Bound states of a network with twelve attractive vertices and two leads

The wires are AB, AC, CD, DE, DF, DG, FG, GH, GI, HK, IJ, JL, JM, KN, MN of length 1. Half-infinite leads start at E and K. A continuous ψ has the energy ∫ψ′² + Σαψ(vertex)², with α = −2 at A, B, C, E, F, G, H, I, J, L, M and N; α = 0 at D and K. Count the levels λ = −κ² below the continuum, and bound them.

Bounds on λ and κ are rounded outwards (lower ones down, upper ones up), and for the supersolution κ coth κℓ is rounded down and κ/sinh κℓ up. Percentages and factors come from the printed bounds, and are rounded up.

For given vertex values, named after the vertices, the least energy is approached with ψ linear on the wires and nearly constant on the leads:

−B² + 4D² − E² + 2G² + J² + 2K² − L² − 2AB − 2AC − 2CD − 2DE − 2DF − 2DG − 2FG − 2GH − 2GI − 2HK − 2IJ − 2JL − 2JM − 2KN − 2MN
= −(B + A)² + (A − C)² − (C + D)² − (E + D)² − (L + J)² + 6(D − F/6 − G/6)² − (1/6)(F + 7G)² + 10(G − H/10 − I/10)² − (1/10)(H + I + 10K)² + 2(J − I/2 − M/2)² − (1/2)(I − 2K + M)² + 14(K − M/14 − N/14)² − (1/14)(M + 15N)² + 16N².

With eight negative squares, there are exactly eight negative levels.

Cutting every wire at its midpoint lowers all levels, and forcing ψ = 0 at a vertex's neighbours raises the lowest. Either way, each attractive vertex is left at the centre of a star, whose κ solves one equation.

vertex | cut star | pinned star
A, C, F, H, I, M, N | κ[2 tanh(κ/2)] = 2, κ ≤ 1.544 | unbound: Σ1/ℓ = 2 ≥ 2
B, L | κ[tanh(κ/2)] = 2, κ ≤ 2.4 | κ[coth(κ)] = 2, κ ≥ 1.91
E | κ[1 + tanh(κ/2)] = 2, κ ≤ 1.279 | κ[1 + coth(κ)] = 2, κ ≥ 0.796
G | κ[4 tanh(κ/2)] = 2, κ ≤ 1.044 | unbound: Σ1/ℓ = 4 ≥ 2
J | κ[3 tanh(κ/2)] = 2, κ ≤ 1.223 | unbound: Σ1/ℓ = 3 ≥ 2

So −5.76 ≤ λ₁ ≤ −3.64.

For given vertex values, the least energy plus κ²∫ψ² is a quadratic form. Its matrix Q has the diagonal α + κ×(leads) + Σκ coth κℓ and the off-diagonals −κ/sinh κℓ. At κ = 2.07, (κ coth κℓ, κ/sinh κℓ) is (2.136, 0.531) for ℓ = 1. Rounded down and applied to (13, 51, 4, 1, 1, 1, 1, 1, 1, 1, 1, 4, 1, 1), Q gives

A: 2.272×13 − 0.531×(51 + 4) = 0.331
B: 0.136×51 − 0.531×13 = 0.033
C: 2.272×4 − 0.531×(13 + 1) = 1.654
D: 8.544×1 − 0.531×(4 + 1 + 1 + 1) = 4.827
E: 2.206×1 − 0.531×1 = 1.675
F: 2.272×1 − 0.531×(1 + 1) = 1.21
G: 6.544×1 − 0.531×(1 + 1 + 1 + 1) = 4.42
H: 2.272×1 − 0.531×(1 + 1) = 1.21
I: 2.272×1 − 0.531×(1 + 1) = 1.21
J: 4.408×1 − 0.531×(1 + 4 + 1) = 1.222
K: 6.342×1 − 0.531×(1 + 1) = 5.28
L: 0.136×4 − 0.531×1 = 0.013
M: 2.272×1 − 0.531×(1 + 1) = 1.21
N: 2.272×1 − 0.531×(1 + 1) = 1.21

Such a positive vector with no negative row (a supersolution) makes Q positive semidefinite, so λ₁ ≥ −4.2849. In general Q has one negative pivot for each level below −κ². Take the pivots from A to N.

At κ = 2.066 they are 2.27, 0.0085, 0.315, 7.63, 2.16, 2.23, 6.35, 2.22, 2.22, 4.27, 6.21, 0.067, 2.14, 2.09, and at 2.065 the negative one is D's −2.5, so −4.2684 ≤ λ₁ ≤ −4.2642.
At κ = 2.003 they are 2.15, −0.063, 2.33, 8.18, 2.04, 2.12, 6.11, 2.10, 2.10, 4.09, 6.01, 0.0031, 0.327, 1.17, and at 2.002 the negative ones are B's −0.065 and M's −0.53, so −4.0121 ≤ λ₂ ≤ −4.0080.
At κ = 1.276 they are 0.983, −1.12, 0.707, 5.12, 0.651, 0.846, 2.85, 0.774, 0.717, 1.64, 3.40, −0.875, 0.770, 0.0051, and at 1.275 the negative ones are B's −1.1, L's −0.88 and N's −3.4×10⁻⁵, so −1.6282 ≤ λ₃ ≤ −1.6256.
At κ = 1.148 they are 0.810, −1.41, 0.467, 4.21, 0.397, 0.593, 1.63, 0.407, 0.0069, −93.0, 4.57, −0.736, 0.696, 0.0070, and at 1.147 the negative ones are B's −1.4, I's −0.013, L's −0.75 and N's −0.016, so −1.3180 ≤ λ₄ ≤ −1.3156.
At κ = 0.974 they are 0.596, −1.94, 0.148, 0.223, −3.02, 0.892, 3.13, 0.361, 0.208, −1.64, 3.26, −0.697, 0.601, 0.031, and at 0.973 the negative ones are B's −1.9, E's −4.4, J's −1.8, L's −0.72 and N's −0.022, so −0.9487 ≤ λ₅ ≤ −0.9467.
At κ = 0.838 they are 0.448, −2.55, −0.093, 13.5, 0.0028, −0.848, 7.24, 0.338, 0.302, −0.962, 1.41, −0.395, 1.20, 0.513, and at 0.837 the negative ones are B's −2.6, C's −0.094, F's −5.7, J's −1.8, L's −0.84 and N's −0.19, so −0.7023 ≤ λ₆ ≤ −0.7005.
At κ = 0.765 they are 0.376, −3.01, −0.217, 8.55, −0.144, 0.344, 0.149, −5.15, 0.779, 0.503, −0.491, 6.15, −0.544, 0.0070, and at 0.764 the negative ones are B's −3.0, C's −0.22, E's −0.15, H's −6.0, K's −0.54, M's −0.56 and N's −0.020, so −0.5853 ≤ λ₇ ≤ −0.5836.
At κ = 0.502 they are 0.165, −6.49, −0.622, 5.81, −0.574, 0.051, −20.6, 0.210, 0.200, −3.34, −1.64, −0.594, 0.664, 0.023, and at 0.501 the negative ones are B's −6.5, C's −0.62, E's −0.58, G's −21, J's −3.4, K's −1.7, L's −0.60 and N's −0.031, so −0.2521 ≤ λ₈ ≤ −0.2510.

Against those upper bounds, κ² of the deepest cut stars overstates the binding energies by at most 36%, 44%, 47%, 82%, a factor of 2.6, a factor of 3.5, a factor of 4.1 and a factor of 9.5, and the supersolution, with κ set just above the numerical ground state's, overstates the first by at most 0.49%.

With R the inverse of the zero-energy form's matrix, changing one α by −1/Rᵥᵥ makes that form singular, and a level passes through zero.

vertex | α | Rᵥᵥ | the count becomes
A | −2 | 1/16 | 9 for α < −18
B | −2 | −15/16 | 7 for α ≥ −14/15 ≈ −0.933
C | −2 | −15/16 | 7 for α ≥ −14/15 ≈ −0.933
D | 0 | 1/16 | 9 for α < −16
E | −2 | −15/16 | 7 for α ≥ −14/15 ≈ −0.933
F | −2 | −47/16 | 7 for α ≥ −78/47 ≈ −1.66
G | −2 | 1/16 | 9 for α < −18
H | −2 | −23/16 | 7 for α ≥ −30/23 ≈ −1.30
I | −2 | −23/16 | 7 for α ≥ −30/23 ≈ −1.30
J | −2 | 1/16 | 9 for α < −18
K | 0 | 1/16 | 9 for α < −16
L | −2 | −15/16 | 7 for α ≥ −14/15 ≈ −0.933
M | −2 | 1/16 | 9 for α < −18
N | −2 | 1/16 | 9 for α < −18